Pairing of 14 active electrons in shells of a circular disc: quasi-spin bounds

Above six frozen levels, the model keeps six levels at ε = 0, 1.3, 1.7, 1.9, 3.7, 4.1 (in model units), with room for Ω = 2, 2, 1, 2, 2, 2 time-reversed pairs. All 14 electrons are paired (seniority 0). With p_j pairs in level j, and S₊ = Σ S_j₊ creating a pair in any state,
H = 2.6 p₂ + 3.4 p₃ + 3.8 p₄ + 7.4 p₅ + 8.2 p₆ − G S₊S₋, G = 0.6.
Bound the lowest energy E in this sector.

Bounds are rounded outwards (lower ones down, upper ones up), and the terms that go into them to the safe side. Gaps come from the printed numbers, unless stated otherwise.

The levels are quasi-spins 1, 1, 1/2, 1, 1, 1, with S_j₊S_j₋ = p_j(Ω_j − p_j + 1). The Fermi sea p = (2, 2, 1, 2, 0, 0) gives E ≤ 16.2 − 0.6·(2·1 + 2·1 + 1·1 + 2·1) = 12. The total quasi-spin is ≤ 11/2, so its Casimir gives S₊S₋ ≤ 7·5 = 35 and E ≥ 16.2 − 0.6·35 = −4.8. The state φ that attains 35 fills each level to 7/11, and has energy (7/11)·47.4 − 21 ≤ 9.17.

Schur complement. The state φ draws 7 of 11 places without replacement, so its energy variance is (7·4/10)·[297.96/11 − (47.4/11)²] ≤ 23.854. Orthogonal to φ the quasi-spin is ≤ 9/2, so S₊S₋ ≤ 6·4 and H ≥ 16.2 − 0.6·24 = 1.8. With φ's energy rounded down, the lower root of (9.163 − E)(1.8 − E) = 23.854 gives E ≥ −0.64.

Pair vibrations (RPA). Close the lowest four levels, with seven pairs and energy 16.2. Let b = S_j₋/√Ω_j above and S_j₊/√Ω_j below. Then b†b is at most the number of excitations and [b, b†] ≤ 1, so Bogoliubov's sum of squares for true bosons, if stable, still bounds H from below. Give the bosons the coupling 0.22, and bound the other 0.38 of G by the Casimir. The modes solve
2/z + 2/(z − 2.6) + 1/(z − 3.4) + 2/(z − 3.8) + 2/(7.4 − z) + 2/(8.2 − z) = 1/0.22.
At z = 5.406 the left side is at most 0.36996 + 0.71276 + 0.49851 + 1.24534 + 1.00301 + 0.71582 < 1/0.22, so this chemical potential is stable, and the roots below that are ≤ 0.345, 2.881, 3.524 and 5.406. Their shifts from the closed levels give the zero-point energy, so E ≥ 16.2 − (0.345 − 0) − (2.881 − 2.6) − (3.524 − 3.4) − (5.406 − 3.8) − 0.38·35 ≥ 0.54.

Two-level pieces. Write H as a sum of five pieces, each with one step of the spectrum and a share of G, so that E is at least the sum of their minima. With q pairs above level k, a piece is tridiagonal in q, for two quasi-spins that Perron–Frobenius makes maximal.
k | piece | quasi-spins | q | lowest ≥
1 | 2.6 q − 0.06 S₊S₋ | 1, 9/2 | 5 to 7 | 11.315
2 | 0.8 q − 0.06 S₊S₋ | 2, 7/2 | 3 to 7 | 0.948
3 | 0.4 q − 0.036 S₊S₋ | 5/2, 3 | 2 to 6 | 0.006
4 | 3.6 q − 0.384 S₊S₋ | 7/2, 2 | 0 to 4 | −6.394
5 | 0.8 q − 0.06 S₊S₋ | 9/2, 1 | 0 to 2 | −1.502
Piece 1 has diagonal (11.38, 14.04, 16.94) and off-diagonal −0.06·(√48, √42). Shifted by −11.315, its pivots are 0.0650, 0.0665, 3.4 > 0.
Piece 2 has diagonal (1.26, 1.88, 2.74, 3.84, 5.18) and off-diagonal −0.06·(8, √90, √72, √28). Shifted by −0.948, its pivots are 0.312, 0.194, 0.118, 0.694, 4.1 > 0.
Piece 5 has diagonal (−1.26, −0.76, −0.02) and off-diagonal −0.06·(√42, √48). Shifted by 1.502, its pivots are 0.242, 0.117, 0.0077 > 0.
Summing all five, E ≥ 4.37.

Barta. No off-diagonal element of H is positive, so E is at least the least local energy Hψ/ψ of any ψ > 0. With the amplitude Π x_j^p_j on each placement of the 7 pairs, Hψ/ψ = Σ 2ε_j p_j − G[7 + (Σ p_j/x_j)(Σ (Ω_j − p_j) x_j)]. For x = 1, 0.77, 0.71, 0.68, 0.35, 0.35, the five lowest of the 75 fillings p and the highest are
(0, 2, 0, 1, 2, 2): 40.2 − 0.6·(7 + 15.497·3.39) ≥ 4.47
(0, 2, 1, 0, 2, 2): 39.8 − 0.6·(7 + 15.435·3.36) ≥ 4.48
(0, 1, 0, 2, 2, 2): 41.4 − 0.6·(7 + 15.669·3.48) ≥ 4.48
(2, 2, 1, 2, 0, 0): 16.2 − 0.6·(7 + 8.948·1.4) ≥ 4.48
(0, 0, 1, 2, 2, 2): 42.2 − 0.6·(7 + 15.779·3.54) ≥ 4.48
(0, 2, 1, 2, 0, 2): 32.6 − 0.6·(7 + 12.662·2.7) ≥ 7.88
So E ≥ 4.47.

The projected BCS state (S₁₊ + 0.73 S₂₊ + 0.65 S₃₊ + 0.61 S₄₊ + 0.33 S₅₊ + 0.29 S₆₊)⁷|0⟩/7! has a squared norm of about 0.188, the t⁷ coefficient of (1 + t)² (1 + 0.5329 t)² (1 + 0.4225 t) (1 + 0.3721 t)² (1 + 0.1089 t)² (1 + 0.0841 t)². It has ⟨p⟩ ≈ 1.77, 1.59, 0.751, 1.45, 0.788, 0.655 and, from unrounded values, Σ 2ε_j⟨p_j⟩ ≤ 23.3981 and ⟨S₊S₋⟩ ≥ 29.5488, so E ≤ 23.3981 − 0.6·29.5488 ≤ 5.669. Barta's least and greatest local energies Hψ/ψ for a converged ψ > 0 (75 components, 20 ms) give 5.654 ≤ E ≤ 5.655, with ⟨p⟩ ≈ 1.77, 1.59, 0.754, 1.46, 0.779, 0.646. That upper bound is a gain of 6.345 on the sea, of which this projected state misses 0.22%.

The column G = 0.6 gives the gap from each lower bound above to 5.655, as a share of that gain. The other two use their own gains, and retuned, unrounded bounds.
method | G = 0.15 | G = 0.6 | G = 2.4 | time
Casimir | 2352% | 165% | 24% | <1 ms
Schur | 2383% | 99% | 1.5% | <1 ms
bosons | 16% | 81% | 14% | 0.2 s
two-level pieces | 66% | 20% | 0.88% | 0.1 s
Barta | 204% | 19% | 0.64% | 40 ms